# A lower bound from separate bonds, with squares for the couplings between them: one C–H σ bond and one C–S σ bond of methanethiol

Methanethiol (CH₄S, SMILES CS). Bond lengths in Å: C–S 1.82; C–H5 1.09. We keep 4 electrons in 4 atom-centred combinations of RHF/6-31G* orbitals, and freeze the other 22. They are 1 = sp(C→H5), 2 = s(H5), 3 = sp(C→S), 4 = sp(S→C). Only the Coulomb integrals (pp|qq) and the larger exchange integrals (pq|pq) are kept, and the mean field of the others is included in h.

H = Σ h_pq E_pq + ½ Σ (pq|rs) (E_pq E_rs − δ_qr E_ps), where E_pq = a†_p↑ a_q↑ + a†_p↓ a_q↓. It is defined by these rounded integrals, in units of 10 millihartree, with h_pq = h_qp and (pq|rs) = (qp|rs) = (rs|pq). Any others are zero.
h11 = −190, h22 = −147, h33 = −193, h44 = −145, h12 = −41, h13 = −7, h14 = −5, h23 = −3, h24 = −5, h34 = −31
(11|11) = 80, (11|22) = 50, (11|33) = 62, (11|44) = 32, (22|22) = 82, (22|33) = 37, (22|44) = 23, (33|33) = 74, (33|44) = 41, (44|44) = 59
(13|13) = 6

Proved bounds are rounded outwards, the gaps between them come from the printed numbers, and a number after “at most” is rounded up. Means, estimates and other approximate numbers below are rounded one at a time, so a list of them can miss its exact total in the last digit, and one that shows as zero may just be small. The bounds and gains that are used to compare choices come from unrounded coefficients, so a proof with rounded ones can differ from them. Choices that are combined are tuned again together, so their gains do not simply add.

The aim is to bound the lowest energy E of 4 electrons from below, while solving nothing larger than two orbitals. Write E12 for E_pq with p = 1 and q = 2, n1 = E11, T12 = E12 + E21, d1 = n1 (n1 − 1)/2 for double occupation, and |X|² = X†X.

An exchange integral K = (pq|pq) contributes −½ K n_p n_q − 2K S_p·S_q + K P_pq to H, where S_p is the spin in orbital p and P_pq = (E_pq² + E_qp²)/2 moves a pair. Between fragments, count its first term as part of the Coulomb repulsion.

## Choosing the fragments

Keep together pairs of orbitals that form bonds in the Hartree–Fock state, and give each fragment the number of electrons that it has there, rounded:
A: orbitals 1 and 2, joined by h12 = −41, with two electrons
B: orbitals 3 and 4, joined by h34 = −31, with two electrons
Solving each bond in the mean field of the rest gives occupations near m = (1.1, 0.9, 1, 1). The potential that these put on each orbital from the other fragments is (91, 60, 98.2, 55.9). Measure each fragment's excess of electrons Q, and each bond's dipole D, from them:
QA = n1 + n2 − 2, QB = n3 + n4 − 2
DA = (n1 − n2)/2 − 0.1, DB = (n3 − n4)/2

Then, with the mean field's double counting as the constant,
H = −154.1 + HA + HB + W − 7 T13 − 5 T14 − 3 T23 − 5 T24 − 12 S1·S3 + 6 P13
HA = −99 n1 − 87 n2 + 80 d1 + 82 d2 + 50 n1 n2 − 41 T12
HB = −94.8 n3 − 89.1 n4 + 74 d3 + 59 d4 + 41 n3 n4 − 31 T34
W = 37.75 QA QB + 20.5 QA DB + 15.5 QB DA + 13 DA DB

## A trial state

Each bond's lowest singlet comes from a 3 × 3 matrix. With the electrons created in the order of their orbitals, up before down, the fragments' states are close to
φA = 47|20⟩ + 50|↑↓⟩ − 50|↓↑⟩ + 36|02⟩, with ⟨HA⟩ ≈ −204.64 and ⟨DA²⟩ ≈ 0.40
φB = 40|20⟩ + 50|↑↓⟩ − 50|↓↑⟩ + 42|02⟩, with ⟨HB⟩ ≈ −193.46 and ⟨DB²⟩ ≈ 0.40
From the unrounded means, their product Φ has an energy of about −552.21. Mixing in a little of what the couplings do to it, in amounts that are tuned numerically with the whole of H, gives
ψ = (1 − 0.07 DA DB + 0.03 E13 + 0.02 E14 + 0.01 E24 + 0.02 E31 + 0.02 E32 + 0.02 E41 + 0.02 E42) Φ
and summing exactly over its determinants shows that E ≤ −552.42.

## A first bound

Each T lies between −2 and 2, so the hops between fragments contribute at least −40. Each P_pq − 2 S_p·S_q is at least −1, as its two parts act on different occupations, so the exchange contributes at least −6. W has only cross terms, and since 2xy ≥ −x² − y², it becomes a sum of squares once enough of each Q² and D² is added. What is added is subtracted from that fragment's Hamiltonian. The amounts are tuned numerically. A Q² costs nothing so long as the fragment still prefers its own number of electrons, but a D² costs its mean value, so the tuning keeps those small.

Completing squares exactly, with the last Q eliminated, confirms that
W + 46.6 QA² + 36.6 QB² + 9.7 DA² + 10.5 DB² ≥ 0.
Subtract from each fragment's Hamiltonian all the terms that were added for it to complete squares, and also μQ, with μ = −10, which changes nothing as the Q add up to zero. Its lowest levels with each number of electrons, rounded down, are then these.

| fragment | 0 | 1 | 2 | 3 | 4 |
| --- | --- | --- | --- | --- | --- |
| A | −206.50 | −193.43 | −208.71 | −178.57 | −176.50 |
| B | −166.40 | −172.31 | −197.88 | −187.93 | −197.20 |

Adding the lowest of each gives E ≥ −154.1 − 40 − 6 − 208.71 − 197.88 = −606.69.

The lower bound is at most 54.27 below the upper bound. Evaluating each nonnegative part in ψ shows where that slack lies.

| part | slack |
| --- | --- |
| the bound on the hops | 39.87 |
| the bound on the exchange | 6.00 |
| the quadratic form | 7.85 |
| fragment A, above its lowest level | 0.28 |
| fragment B, above its lowest level | 0.27 |

## What to improve

The couplings lower the energy from Φ to ψ by only about 0.21, as they act at second order, while this bound pays for them at first order. The cure is to use squares whose large part gives zero on Φ.

For the hops, it may help to use each bond's bonding and antibonding orbitals, which are nearly full and nearly empty unless the bond is stretched. Name them after the bond, with a star for antibonding. Before normalizing, simple ones are
A = (1, 1) and A* = (1, −1) on orbitals 1 and 2, with ⟨nA*⟩ ≈ 0.02 in φA
B = (1, 1) and B* = (1, −1) on orbitals 3 and 4, with ⟨nB*⟩ ≈ 0.02 in φB
Between the normalized orbitals, the hops are
−10 T(A, B) − 2 T(A*, B) − 2 T(A*, B*)

With the best coefficients, better squares would gain this much (computed, not proved).

| better squares for | gain |
| --- | --- |
| the hops as they stand | 17.54 |
| the hops in terms of bonding and antibonding orbitals | 38.95 |
| the exchange | 4.64 |
| the dipoles | 8.06 |

Combined with the exchange and the dipoles, the two ways of treating the hops would gain about 34.60 and 52.23 in all, when tuned together. Treat the hops in terms of bonding and antibonding orbitals, the exchange and the dipoles.

Besides rounding, two things can make a proof fall short: its tuning leaves safety margins, and it doesn't split a coupling between two fragments if either unrounded part would be under a fifth of it.

## Squares for the hops that Pauli's principle blocks

A hop τ T between two nearly full orbitals p and q can hardly act. Summing over spin, |α a_p† − τ a_q†|²/α = τ T_pq + α (2 − n_p) + (τ²/α)(2 − n_q), in which both new terms nearly vanish on Φ. Between two nearly empty orbitals, use |α a_p + τ a_q|²/α in the same way. With α tuned, and rounding up,
−10 T(A, B) + 9.1(2 − nA) + 11(2 − nB) ≥ 0
−2 T(A*, B*) + 1.92 nA* + 2.09 nB* ≥ 0

## Squares for the charge transfer

Let [Q > 0] and [Q < 0] project on too many and too few electrons in the fragment of orbital p. Removing an electron from p either starts from Q > 0 or ends at Q < 0, so, summing over spin,
|α a_p [Q > 0] + τ a_q|²/α + |α′ a_p† [Q < 0] − τ a_q†|²/α′ = τ T_pq + α n_p [Q > 0] + (τ²/α) n_q + α′ (2 − n_p) [Q < 0] + (τ²/α′)(2 − n_q).
The terms with α and α′ act only on ionized fragments, whose levels have room to come down. A hop's coefficient can be split into a part τ for each of its ends, to use the room in both fragments. With tuned values, and rounding up,
−0.5 T(A*, B) + 9.5 nA* [QA > 0] + 0.03 nB + 1.2(2 − nA*) [QA < 0] + 0.21(2 − nB) ≥ 0
−1.5 T(A*, B) + 3.1 nB [QB > 0] + 0.73 nA* + 29(2 − nB) [QB < 0] + 0.08(2 − nA*) ≥ 0

## Squares for the exchange

The spin S_p of one orbital in a bond turns the bond's singlet into its triplet. So does the anti-Hermitian spin current S_pq − S_qp, where S_pq = ½ a_p† σ a_q with σ the Pauli matrices. A combination Y of the two annihilates the singlet if, apart from its sign, the current's coefficient is the covalent amplitude divided by the sum of the ionic ones. Rounding that gives
Y1 = S1 − 0.6(S12 − S21)

For a spin S_r in another fragment, summing over components, |α Y_p + ½ τ S_r|²/α = τ S_p·S_r + α |Y_p|² + (τ²/4α) S_r², and α can grow until an excited level of p's fragment comes down to its ground state. With tuned values, and rounding up,
−12 S1·S3 + 42|Y1|² + 0.86 S3² ≥ 0

Removing a pair from orbital p, with b_p = a_p↓ a_p↑, either starts from Q > 0 in its fragment or ends at Q < −1. With brackets for the projectors on these, and e_p = 1 − n_p + d_p for an empty orbital, the squares |α b_p [Q > 0] + τ b_q|²/α + |α′ b_p† [Q < −1] + τ b_q†|²/α′ give, after rounding up,
4 P13 + 26 d1 [QA > 0] + 0.62 d3 + 44 e1 [QA < −1] + 0.37 e3 ≥ 0
2 P13 + 15 d3 [QB > 0] + 0.27 d1 + 19 e3 [QB < −1] + 0.22 e1 ≥ 0

## Squares for the dispersion

Give half of each product of two dipoles to each of its bonds. The terms of W with a dipole are then Σ D V, where the fields are
VA = 15.5 QB + 6.5 DB
VB = 20.5 QA + 6.5 DA
D doesn't vanish on a bond's state φ, but the anti-Hermitian current E_pq − E_qp excites φ in nearly the same way. So R = D + y (E_pq − E_qp) nearly annihilates it, when y minimizes the length of Rφ:
RA = DA − 0.41(E12 − E21), with ⟨|RA|²⟩ ≈ 0.000 in φA
RB = DB − 0.41(E34 − E43), with ⟨|RB|²⟩ ≈ 0.000 in φB
The current drops out of the cross term of the square w |R + V/2w|² = w |R|² + D V + V²/4w, because it commutes with V. That replaces D V by −V²/4w, a polarization energy, and subtracts w |R|² from the bond's Hamiltonian. So w can grow until that brings one of the bond's other levels down to φ. Tuning all the coefficients together gives w = 28 for A and w = 27.9 for B. What is left of W is its terms with two Q, which we call W′.

## The improved bound

Completing squares exactly, with the last Q eliminated, confirms that
W′ − VA²/112 − VB²/111.6 + 33.1 QA² + 21.5 QB² + 0.7 DA² + 0.6 DB² ≥ 0.
Subtract from each fragment's Hamiltonian all the terms that were added for it to complete squares, and also μQ, with μ = −3, which changes nothing as the Q add up to zero. Its lowest levels with each number of electrons, rounded down, are then these.

| fragment | 0 | 1 | 2 | 3 | 4 |
| --- | --- | --- | --- | --- | --- |
| A | −203.67 | −204.90 | −205.58 | −204.83 | −187.26 |
| B | −191.79 | −193.53 | −194.79 | −193.99 | −176.86 |

Adding the lowest of each gives E ≥ −154.1 − 205.58 − 194.79 = −554.47.

The lower bound is at most 2.05 below the upper bound. Evaluating each nonnegative part in ψ shows where that slack lies.

| part | slack |
| --- | --- |
| the squares for T(A, B) | 0.47 |
| the squares for T(A*, B) | 0.12 |
| the squares for T(A*, B*) | 0.09 |
| the squares for S1·S3 | 0.39 |
| the squares for P13 | 0.31 |
| the square with RA | 0.06 |
| the square with RB | 0.06 |
| the quadratic form | 0.23 |
| fragment A, above its lowest level | 0.13 |
| fragment B, above its lowest level | 0.19 |

## Result

So −554.47 ≤ E ≤ −552.42 is proved for this Hamiltonian. The window is 2.05 wide (about 20 millihartree). Diagonalizing in floating point gives E ≈ −552.53, which isn't part of the proof.

# The same method for one C–H σ bond and one C–S σ bond of methanethiol with its C–H5 bond stretched to 1.50 Å

Methanethiol (CH₄S, SMILES CS), with its C–H5 bond stretched from 1.09 to 1.50 Å. Bond lengths in Å: C–S 1.82. We keep 4 electrons in 4 atom-centred combinations of RHF/6-31G* orbitals, and freeze the other 22. They are 1 = sp(C→H5), 2 = s(H5), 3 = sp(C→S), 4 = sp(S→C). Only the Coulomb integrals (pp|qq) and the larger exchange integrals (pq|pq) are kept, and the mean field of the others is included in h.

H = Σ h_pq E_pq + ½ Σ (pq|rs) (E_pq E_rs − δ_qr E_ps), where E_pq = a†_p↑ a_q↑ + a†_p↓ a_q↓. It is defined by these rounded integrals, in units of 10 millihartree, with h_pq = h_qp and (pq|rs) = (qp|rs) = (rs|pq). Any others are zero.
h11 = −174, h22 = −136, h33 = −185, h44 = −142, h12 = −22, h13 = −6, h14 = −3, h23 = −2, h24 = −3, h34 = −31
(11|11) = 71, (11|22) = 39, (11|33) = 59, (11|44) = 31, (22|22) = 72, (22|33) = 30, (22|44) = 21, (33|33) = 75, (33|44) = 41, (44|44) = 59
(13|13) = 5

The aim is to bound the lowest energy E of 4 electrons from below, while solving nothing larger than two orbitals.

## Choosing the fragments

Keep together pairs of orbitals that form bonds in the Hartree–Fock state, and give each fragment the number of electrons that it has there, rounded:
A: orbitals 1 and 2, joined by h12 = −22, with two electrons
B: orbitals 3 and 4, joined by h34 = −31, with two electrons
Solving each bond in the mean field of the rest gives occupations near m = (1, 1, 1, 1). The potential that these put on each orbital from the other fragments is (87.5, 51, 86.5, 52). Measure each fragment's excess of electrons Q, and each bond's dipole D, from them:
QA = n1 + n2 − 2, QB = n3 + n4 − 2
DA = (n1 − n2)/2, DB = (n3 − n4)/2

Then, with the mean field's double counting as the constant,
H = −138.5 + HA + HB + W − 6 T13 − 3 T14 − 2 T23 − 3 T24 − 10 S1·S3 + 5 P13
HA = −86.5 n1 − 85 n2 + 71 d1 + 72 d2 + 39 n1 n2 − 22 T12
HB = −98.5 n3 − 90 n4 + 75 d3 + 59 d4 + 41 n3 n4 − 31 T34
W = 34.625 QA QB + 17.25 QA DB + 18.25 QB DA + 16.5 DA DB

## A trial state

Each bond's lowest singlet comes from a 3 × 3 matrix. With the electrons created in the order of their orbitals, up before down, the fragments' states are close to
φA = 36|20⟩ + 50|↑↓⟩ − 50|↓↑⟩ + 34|02⟩, with ⟨HA⟩ ≈ −163.17 and ⟨DA²⟩ ≈ 0.33
φB = 41|20⟩ + 50|↑↓⟩ − 50|↓↑⟩ + 41|02⟩, with ⟨HB⟩ ≈ −197.85 and ⟨DB²⟩ ≈ 0.40
From the unrounded means, their product Φ has an energy of about −499.52. Mixing in a little of what the couplings do to it, in amounts that are tuned numerically with the whole of H, gives
ψ = (1 − 0.11 DA DB + 0.05 E13 + 0.04 E14 + 0.02 E24 + 0.03 E31) Φ
and summing exactly over its determinants shows that E ≤ −499.94.

## A first bound

Each T lies between −2 and 2, so the hops between fragments contribute at least −28. Each P_pq − 2 S_p·S_q is at least −1, as its two parts act on different occupations, so the exchange contributes at least −5.

Completing squares exactly, with the last Q eliminated, confirms that
W + 34 QA² + 38.2 QB² + 13.2 DA² + 11.8 DB² ≥ 0.
Subtract from each fragment's Hamiltonian all the terms that were added for it to complete squares, and also μQ, with μ = −15, which changes nothing as the Q add up to zero. Its lowest levels with each number of electrons, rounded down, are then these.

| fragment | 0 | 1 | 2 | 3 | 4 |
| --- | --- | --- | --- | --- | --- |
| A | −166.00 | −160.07 | −167.93 | −152.09 | −150.00 |
| B | −182.80 | −181.69 | −202.81 | −191.13 | −201.80 |

Adding the lowest of each gives E ≥ −138.5 − 28 − 5 − 167.93 − 202.81 = −542.24.

The lower bound is at most 42.30 below the upper bound.

| part | slack |
| --- | --- |
| the bound on the hops | 27.63 |
| the bound on the exchange | 5.01 |
| the quadratic form | 8.72 |
| fragment A, above its lowest level | 0.55 |
| fragment B, above its lowest level | 0.39 |

## What to improve

The couplings lower the energy from Φ to ψ by only about 0.42, as they act at second order, while this bound pays for them at first order.

For the hops, it may help to use each bond's bonding and antibonding orbitals, which are nearly full and nearly empty unless the bond is stretched. Before normalizing, simple ones are
A = (1, 1) and A* = (1, −1) on orbitals 1 and 2, with ⟨nA*⟩ ≈ 0.06 in φA
B = (1, 1) and B* = (1, −1) on orbitals 3 and 4, with ⟨nB*⟩ ≈ 0.02 in φB
Between the normalized orbitals, the hops are
−7 T(A, B) − T(A, B*) − 2 T(A*, B) − 2 T(A*, B*)

With the best coefficients, better squares would gain this much (computed, not proved).

| better squares for | gain |
| --- | --- |
| the hops as they stand | 12.03 |
| the hops in terms of bonding and antibonding orbitals | 26.10 |
| the exchange | 3.64 |
| the dipoles | 9.13 |

Combined with the exchange and the dipoles, the two ways of treating the hops would gain about 27.91 and 39.28 in all, when tuned together. Treat the hops in terms of bonding and antibonding orbitals, the exchange and the dipoles.

## Squares for the hops that Pauli's principle blocks

With α tuned, and rounding up,
−7 T(A, B) + 5.3(2 − nA) + 9.26(2 − nB) ≥ 0
−2 T(A*, B*) + 1.66 nA* + 2.41 nB* ≥ 0

## Squares for the charge transfer

With tuned values, and rounding up,
−0.5 T(A, B*) + 1.1 nA [QA > 0] + 0.23 nB* + 4.5(2 − nA) [QA < 0] + 0.06(2 − nB*) ≥ 0
−0.5 T(A, B*) + 4.8 nB* [QB > 0] + 0.06 nA + 1.7(2 − nB*) [QB < 0] + 0.15(2 − nA) ≥ 0
−T(A*, B) + 11 nA* [QA > 0] + 0.1 nB + 1.4(2 − nA*) [QA < 0] + 0.72(2 − nB) ≥ 0
−T(A*, B) + 1.9 nB [QB > 0] + 0.53 nA* + 12(2 − nB) [QB < 0] + 0.09(2 − nA*) ≥ 0

## Squares for the exchange

The spin S_p of one orbital in a bond turns the bond's singlet into its triplet. So does the anti-Hermitian spin current S_pq − S_qp, where S_pq = ½ a_p† σ a_q with σ the Pauli matrices. A combination Y of the two annihilates the singlet if, apart from its sign, the current's coefficient is the covalent amplitude divided by the sum of the ionic ones. Rounding that gives
Y1 = S1 − 0.71(S12 − S21)
Y3 = S3 − 0.61(S34 − S43)

With tuned values, and rounding up,
−3 S1·S3 + 5.8|Y1|² + 0.39 S3² ≥ 0
−7 S1·S3 + 16|Y3|² + 0.77 S1² ≥ 0

Removing a pair from orbital p, with b_p = a_p↓ a_p↑, either starts from Q > 0 in its fragment or ends at Q < −1. With brackets for the projectors on these, and e_p = 1 − n_p + d_p for an empty orbital, the squares |α b_p [Q > 0] + τ b_q|²/α + |α′ b_p† [Q < −1] + τ b_q†|²/α′ give
5 P13 + 20 d3 [QB > 0] + 1.25 d1 + 38 e3 [QB < −1] + 0.66 e1 ≥ 0

## Squares for the dispersion

The terms of W with a dipole are then Σ D V, where the fields are
VA = 18.25 QB + 8.25 DB
VB = 17.25 QA + 8.25 DA
D doesn't vanish on a bond's state φ, but the anti-Hermitian current E_pq − E_qp excites φ in nearly the same way. So R = D + y (E_pq − E_qp) nearly annihilates it, when y minimizes the length of Rφ:
RA = DA − 0.35(E12 − E21), with ⟨|RA|²⟩ ≈ 0.000 in φA
RB = DB − 0.41(E34 − E43), with ⟨|RB|²⟩ ≈ 0.000 in φB
Tuning all the coefficients together gives w = 26.6 for A and w = 26.8 for B.

## The improved bound

Completing squares exactly, with the last Q eliminated, confirms that
W′ − VA²/106.4 − VB²/107.2 + 27.6 QA² + 21.3 QB² + 1.1 DA² + 1.1 DB² ≥ 0.
Subtract from each fragment's Hamiltonian all the terms that were added for it to complete squares, and also μQ, with μ = −13, which changes nothing as the Q add up to zero. Its lowest levels with each number of electrons, rounded down, are then these.

| fragment | 0 | 1 | 2 | 3 | 4 |
| --- | --- | --- | --- | --- | --- |
| A | −159.94 | −164.99 | −165.23 | −163.20 | −158.35 |
| B | −196.68 | −198.11 | −199.29 | −198.34 | −177.08 |

Adding the lowest of each gives E ≥ −138.5 − 165.23 − 199.29 = −503.02.

The lower bound is at most 3.08 below the upper bound.

| part | slack |
| --- | --- |
| the squares for T(A, B) | 0.51 |
| the squares for T(A, B*) | 0.21 |
| the squares for T(A*, B) | 0.22 |
| the squares for T(A*, B*) | 0.15 |
| the squares for S1·S3 | 0.57 |
| the squares for P13 | 0.33 |
| the square with RA | 0.09 |
| the square with RB | 0.05 |
| the quadratic form | 0.36 |
| fragment A, above its lowest level | 0.25 |
| fragment B, above its lowest level | 0.32 |
| rounding of the total and of the rows above | 0.02 |

## Result

So −503.02 ≤ E ≤ −499.94 is proved for this Hamiltonian. The window is 3.08 wide (about 31 millihartree). Diagonalizing in floating point gives E ≈ −500.05, which isn't part of the proof.

# The same method for one C–H σ bond and one C–S σ bond of methanethiol with its C–H5 bond stretched to 1.80 Å

Methanethiol (CH₄S, SMILES CS), with its C–H5 bond stretched from 1.09 to 1.80 Å. Bond lengths in Å: C–S 1.82. We keep 4 electrons in 4 atom-centred combinations of RHF/6-31G* orbitals, and freeze the other 22. They are 1 = sp(C→H5), 2 = s(H5), 3 = sp(C→S), 4 = sp(S→C). Only the Coulomb integrals (pp|qq) and the larger exchange integrals (pq|pq) are kept, and the mean field of the others is included in h.

H = Σ h_pq E_pq + ½ Σ (pq|rs) (E_pq E_rs − δ_qr E_ps), where E_pq = a†_p↑ a_q↑ + a†_p↓ a_q↓. It is defined by these rounded integrals, in units of 10 millihartree, with h_pq = h_qp and (pq|rs) = (qp|rs) = (rs|pq). Any others are zero.
h11 = −164, h22 = −127, h33 = −180, h44 = −140, h12 = −14, h13 = −6, h14 = −1, h23 = −1, h24 = −2, h34 = −31
(11|11) = 65, (11|22) = 34, (11|33) = 57, (11|44) = 31, (22|22) = 67, (22|33) = 27, (22|44) = 20, (33|33) = 75, (33|44) = 41, (44|44) = 59
(13|13) = 5

The aim is to bound the lowest energy E of 4 electrons from below, while solving nothing larger than two orbitals.

## Choosing the fragments

Keep together pairs of orbitals that form bonds in the Hartree–Fock state, and give each fragment the number of electrons that it has there, rounded:
A: orbitals 1 and 2, joined by h12 = −14, with two electrons
B: orbitals 3 and 4, joined by h34 = −31, with two electrons
Solving each bond in the mean field of the rest gives occupations near m = (1, 1, 1, 1). The potential that these put on each orbital from the other fragments is (85.5, 47, 81.5, 51). Measure each fragment's excess of electrons Q, and each bond's dipole D, from them:
QA = n1 + n2 − 2, QB = n3 + n4 − 2
DA = (n1 − n2)/2, DB = (n3 − n4)/2

Then, with the mean field's double counting as the constant,
H = −132.5 + HA + HB + W − 6 T13 − T14 − T23 − 2 T24 − 10 S1·S3 + 5 P13
HA = −78.5 n1 − 80 n2 + 65 d1 + 67 d2 + 34 n1 n2 − 14 T12
HB = −98.5 n3 − 89 n4 + 75 d3 + 59 d4 + 41 n3 n4 − 31 T34
W = 33.125 QA QB + 15.25 QA DB + 19.25 QB DA + 16.5 DA DB

## A trial state

Each bond's lowest singlet comes from a 3 × 3 matrix. With the electrons created in the order of their orbitals, up before down, the fragments' states are close to
φA = 29|20⟩ + 50|↑↓⟩ − 50|↓↑⟩ + 29|02⟩, with ⟨HA⟩ ≈ −140.75 and ⟨DA²⟩ ≈ 0.25
φB = 41|20⟩ + 50|↑↓⟩ − 50|↓↑⟩ + 40|02⟩, with ⟨HB⟩ ≈ −196.86 and ⟨DB²⟩ ≈ 0.40
From the unrounded means, their product Φ has an energy of about −470.11. Mixing in a little of what the couplings do to it, in amounts that are tuned numerically with the whole of H, gives
ψ = (1 − 0.11 DA DB + 0.05 E13 + 0.03 E14 + 0.06 E31 − 0.03 E41) Φ
and summing exactly over its determinants shows that E ≤ −470.65.

## A first bound

Each T lies between −2 and 2, so the hops between fragments contribute at least −20. Each P_pq − 2 S_p·S_q is at least −1, as its two parts act on different occupations, so the exchange contributes at least −5.

Completing squares exactly, with the last Q eliminated, confirms that
W + 28.1 QA² + 38.6 QB² + 14.5 DA² + 11.1 DB² ≥ 0.
Subtract from each fragment's Hamiltonian all the terms that were added for it to complete squares, and also μQ, with μ = −16, which changes nothing as the Q add up to zero. Its lowest levels with each number of electrons, rounded down, are then these.

| fragment | 0 | 1 | 2 | 3 | 4 |
| --- | --- | --- | --- | --- | --- |
| A | −144.40 | −141.00 | −145.09 | −133.48 | −129.40 |
| B | −186.40 | −182.49 | −201.52 | −188.80 | −199.40 |

Adding the lowest of each gives E ≥ −132.5 − 20 − 5 − 145.09 − 201.52 = −504.11.

The lower bound is at most 33.46 below the upper bound.

| part | slack |
| --- | --- |
| the bound on the hops | 19.28 |
| the bound on the exchange | 5.02 |
| the quadratic form | 7.90 |
| fragment A, above its lowest level | 0.79 |
| fragment B, above its lowest level | 0.46 |
| rounding of the total and of the rows above | 0.01 |

## What to improve

The couplings lower the energy from Φ to ψ by only about 0.54, as they act at second order, while this bound pays for them at first order.

For the hops, it may help to use each bond's bonding and antibonding orbitals, which are nearly full and nearly empty unless the bond is stretched. Before normalizing, simple ones are
A = (1, 1) and A* = (1, −1) on orbitals 1 and 2, with ⟨nA*⟩ ≈ 0.13 in φA
B = (1, 1) and B* = (1, −1) on orbitals 3 and 4, with ⟨nB*⟩ ≈ 0.02 in φB
Between the normalized orbitals, the hops are
−5 T(A, B) − 2 T(A, B*) − 2 T(A*, B) − 3 T(A*, B*)

With the best coefficients, better squares would gain this much (computed, not proved).

| better squares for | gain |
| --- | --- |
| the hops as they stand | 9.56 |
| the hops in terms of bonding and antibonding orbitals | 17.07 |
| the exchange | 3.58 |
| the dipoles | 8.43 |

Combined with the exchange and the dipoles, the two ways of treating the hops would gain about 23.94 and 29.35 in all, when tuned together. Treat the hops in terms of bonding and antibonding orbitals, the exchange and the dipoles.

## Squares for the hops that Pauli's principle blocks

With α tuned, and rounding up,
−5 T(A, B) + 2.83(2 − nA) + 8.84(2 − nB) ≥ 0
−3 T(A*, B*) + 2 nA* + 4.52 nB* ≥ 0

## Squares for the charge transfer

With tuned values, and rounding up,
−T(A, B*) + 2.2 nA [QA > 0] + 0.46 nB* + 6(2 − nA) [QA < 0] + 0.17(2 − nB*) ≥ 0
−T(A, B*) + 5.8 nB* [QB > 0] + 0.18 nA + 3.2(2 − nB*) [QB < 0] + 0.32(2 − nA) ≥ 0
−1.5 T(A*, B) + 10 nA* [QA > 0] + 0.23 nB + 1.5(2 − nA*) [QA < 0] + 1.5(2 − nB) ≥ 0
−0.5 T(A*, B) + 0.9 nB [QB > 0] + 0.28 nA* + 4.2(2 − nB) [QB < 0] + 0.06(2 − nA*) ≥ 0

## Squares for the exchange

The spin S_p of one orbital in a bond turns the bond's singlet into its triplet. So does the anti-Hermitian spin current S_pq − S_qp, where S_pq = ½ a_p† σ a_q with σ the Pauli matrices. A combination Y of the two annihilates the singlet if, apart from its sign, the current's coefficient is the covalent amplitude divided by the sum of the ionic ones. Rounding that gives
Y3 = S3 − 0.62(S34 − S43)

With tuned values, and rounding up,
−10 S1·S3 + 17|Y3|² + 1.48 S1² ≥ 0

Removing a pair from orbital p, with b_p = a_p↓ a_p↑, either starts from Q > 0 in its fragment or ends at Q < −1. With brackets for the projectors on these, and e_p = 1 − n_p + d_p for an empty orbital, the squares |α b_p [Q > 0] + τ b_q|²/α + |α′ b_p† [Q < −1] + τ b_q†|²/α′ give
5 P13 + 15.9 d3 [QB > 0] + 1.58 d1 + 31 e3 [QB < −1] + 0.81 e1 ≥ 0

## Squares for the dispersion

The terms of W with a dipole are then Σ D V, where the fields are
VA = 19.25 QB + 8.25 DB
VB = 15.25 QA + 8.25 DA
D doesn't vanish on a bond's state φ, but the anti-Hermitian current E_pq − E_qp excites φ in nearly the same way. So R = D + y (E_pq − E_qp) nearly annihilates it, when y minimizes the length of Rφ:
RA = DA − 0.29(E12 − E21), with ⟨|RA|²⟩ ≈ 0.000 in φA
RB = DB − 0.4(E34 − E43), with ⟨|RB|²⟩ ≈ 0.000 in φB
Tuning all the coefficients together gives w = 27.5 for A and w = 25.5 for B.

## The improved bound

Completing squares exactly, with the last Q eliminated, confirms that
W′ − VA²/110 − VB²/102 + 19.2 QA² + 24.6 QB² + 1.5 DA² + 1.4 DB² ≥ 0.
Subtract from each fragment's Hamiltonian all the terms that were added for it to complete squares, and also μQ, with μ = −15, which changes nothing as the Q add up to zero. Its lowest levels with each number of electrons, rounded down, are then these.

| fragment | 0 | 1 | 2 | 3 | 4 |
| --- | --- | --- | --- | --- | --- |
| A | −129.03 | −142.60 | −143.62 | −143.13 | −126.70 |
| B | −195.22 | −197.08 | −198.73 | −198.43 | −185.12 |

Adding the lowest of each gives E ≥ −132.5 − 143.62 − 198.73 = −474.85.

The lower bound is at most 4.20 below the upper bound.

| part | slack |
| --- | --- |
| the squares for T(A, B) | 0.57 |
| the squares for T(A, B*) | 0.47 |
| the squares for T(A*, B) | 0.41 |
| the squares for T(A*, B*) | 0.36 |
| the squares for S1·S3 | 0.85 |
| the squares for P13 | 0.35 |
| the square with RA | 0.12 |
| the square with RB | 0.06 |
| the quadratic form | 0.55 |
| fragment A, above its lowest level | 0.21 |
| fragment B, above its lowest level | 0.24 |
| rounding of the total and of the rows above | 0.01 |

## Result

So −474.85 ≤ E ≤ −470.65 is proved for this Hamiltonian. The window is 4.20 wide (about 42 millihartree). Diagonalizing in floating point gives E ≈ −470.78, which isn't part of the proof.